TM gap above band 6 of a hexagonal photonic crystal of round rods, with plane group p6

Light in the plane of an infinite crystal obeys −∇²E = (2πν)² εE, for the field perpendicular to the plane, where ν is 1 over the vacuum wavelength. The cell is spanned by two unit vectors 120° apart. With centres in fractional coordinates, ε = 9 in discs of radius 0.09 centred at (1/15, 0.4), (1/3, 14/15), (0.4, 1/3), (0.6, 2/3), (2/3, 1/15) and (14/15, 0.6); and ε = 2 elsewhere. Bound max ν₆(k) and min ν₇(k) over the Brillouin zone.

Bounds, including that on |k|, are rounded outwards (lower ones down, upper ones up). So are the percentages that bound gap/midgap, which come from the printed bounds on ν.

Wave vectors are listed in the reciprocal basis, so exp(2πi G·r) is periodic for integers G = (h, j), and |G|² = (4/3)[h² + hj + j²]. The discs fill f = 6×π×0.09²/(√3/2) ≈ 0.1763 of the cell. So ε has mean 3.234 and Fourier coefficients 7 × f F S, where F = 2J₁(x)/x at x = 2π|G| × radius, and S is the mean of exp(−2πi G·r) over the centres. These are the first few, with each entry calculated from unrounded values:

G | G² | x | F | S | coefficient
(1, 0) | 4/3 | 0.65 | 0.948 | −0.132 | −0.154
(1, 1) | 4 | 1.13 | 0.848 | −0.396 | −0.414
(2, 0) | 16/3 | 1.31 | 0.801 | 0.159 | 0.158
(1, 2) | 28/3 | 1.73 | 0.671 | 0.631 | 0.522
(2, 1) | 28/3 | 1.73 | 0.671 | −0.373 | −0.308
(3, 0) | 12 | 1.96 | 0.591 | 0.539 | 0.393
(2, 2) | 16 | 2.26 | 0.483 | −0.348 | −0.207

Write [g] for a function's matrix in the kept plane waves. Ritz's method, with [ε], gives upper bounds. By Cauchy–Schwarz, multiplication by a positive g is at least the operator that is [1/g]⁻¹ on those waves and 0 on the rest. Apply that to g = c − ε, with a constant c > 9. The omitted waves then decouple and see ε = c. So replacing [ε] by c − [1/g]⁻¹ gives lower bounds, so long as each omitted wave has |k + G|² ≥ cν².

Symmetry and time reversal leave 1/6 of the zone, a triangle with corners Γ = (0, 0), K′ = (2/3, −1/3) and K = (1/3, 1/3). There |k| ≤ 0.66667, so c = (least omitted |G| − 0.66667)²/0.95², rounded down, serves up to ν = 0.95. Where a coarse search puts the edges:

waves | next G² | c | ν₆ at (5/12, −1/12) | ν₇ at Γ | time
13 | 16/3 | 2.99 | ≤ 0.760, no lower bound | ≤ 0.777, no lower bound | 3 ms
43 | 52/3 | 13.5 | [0.676, 0.732] | [0.736, 0.772] | 10 ms
121 | 48 | 43.4 | [0.7171, 0.7216] | [0.7653, 0.7675] | 33 ms
349 | 388/3 | 126 | [0.72034, 0.72117] | [0.76674, 0.76720] | 0.4 s

With 349 waves, the symmetry points and corners have:

k | vacuum ν² | ν₆ | ν₇
Γ | 0, 4/3 (×6) | [0.672, 0.674] | [0.766, 0.768]
M = (1/2, 0) | 1/3 (×2), 1 (×2), 7/3 (×4) | [0.710, 0.712] | [0.881, 0.882]
K′ | 4/9 (×3), 16/9 (×3), 28/9 (×6) | [0.683, 0.685] | [0.890, 0.891]

The quadratic form is convex in k. So on a triangle, the top Ritz value in the centre's six lowest states is greatest at a corner, and bounds ν₆ from above. Five triangles give ν₆ ≤ 0.7457:

corners | its ν there
Γ, (1/3, −1/6), (1/6, 1/6) | 0.6806, 0.7324, 0.7327
(1/6, 1/6), (1/3, −1/6), K | 0.7221, 0.7404, 0.7457
(1/3, −1/6), (1/2, 0), (1/3, 1/12) | 0.7306, 0.7253, 0.7249
(1/3, −1/6), K′, (1/2, 0) | 0.7415, 0.7027, 0.7340
(1/3, 1/12), (1/2, 0), K | 0.7297, 0.7212, 0.7031

For ν₇, take the lower-bound form, replace it by its tangent in k at the centre, and add a large penalty, of rank six, on its own six lowest states there. The least eigenvalue is then at most ν₇², and concave in k, so it's least at a corner. Five triangles give ν₇ ≥ 0.7578:

corners | its ν there
Γ, (1/6, −1/12), (1/12, 1/12) | 0.7578, 0.7818, 0.7819
(1/12, 1/12), (1/6, −1/12), (1/6, 1/6) | 0.7875, 0.7723, 0.8270
(1/6, −1/12), (1/3, −1/6), (1/6, 1/6) | 0.7819, 0.8244, 0.8121
(1/6, 1/6), (1/3, −1/6), K | 0.8315, 0.7876, 0.8593
(1/3, −1/6), K′, K | 0.8179, 0.8552, 0.8301

Now bisect the worst cell repeatedly, each half keeping its parent's bound if that is better.

triangles | max ν₆ ≤ | min ν₇ ≥ | gap/midgap ≥ | time
1 + 1 | 0.7805 | 0.6877 | not proved | 0.1 s
5 + 5 | 0.7457 | 0.7578 | 1.6% | 0.6 s
20 + 20 | 0.7284 | 0.7667 | 5.1% | 2.5 s
80 + 20 | 0.7222 | 0.7667 | 5.9% | 4.4 s
240 + 20 | 0.7216 | 0.7667 | 6.0% | 10 s

So 0.7216 < ν < 0.7667 has no TM mode. Conversely ν₆ ≥ 0.7205 at (5/24, 5/24) and ν₇ ≤ 0.7672 at Γ, which encloses both edges and limits the ratio to 6.3%. Before rounding, the cutoff's uncertainty in those two levels makes up 91% of the enclosures' combined width. Those two Ritz states hold 81% and 16% of their electric energy where ε = 9.

TE modes fill this gap: band 4 runs from below 0.655 at M = (1/2, 0) to above 0.814 at K′.

With 151 waves and other sizes:

radius | max ν₆ | min ν₇
0.075 | [0.770, 0.780] | [0.784, 0.787]
0.085 | [0.732, 0.741] | [0.772, 0.775]
0.095 | [0.700, 0.708] | [0.756, 0.760]
0.105 | [0.673, 0.680] | [0.736, 0.741]

Raising ε anywhere lowers every frequency, so 0.741 < ν < 0.756 stays free of TM modes even if each radius errs independently by up to 0.005.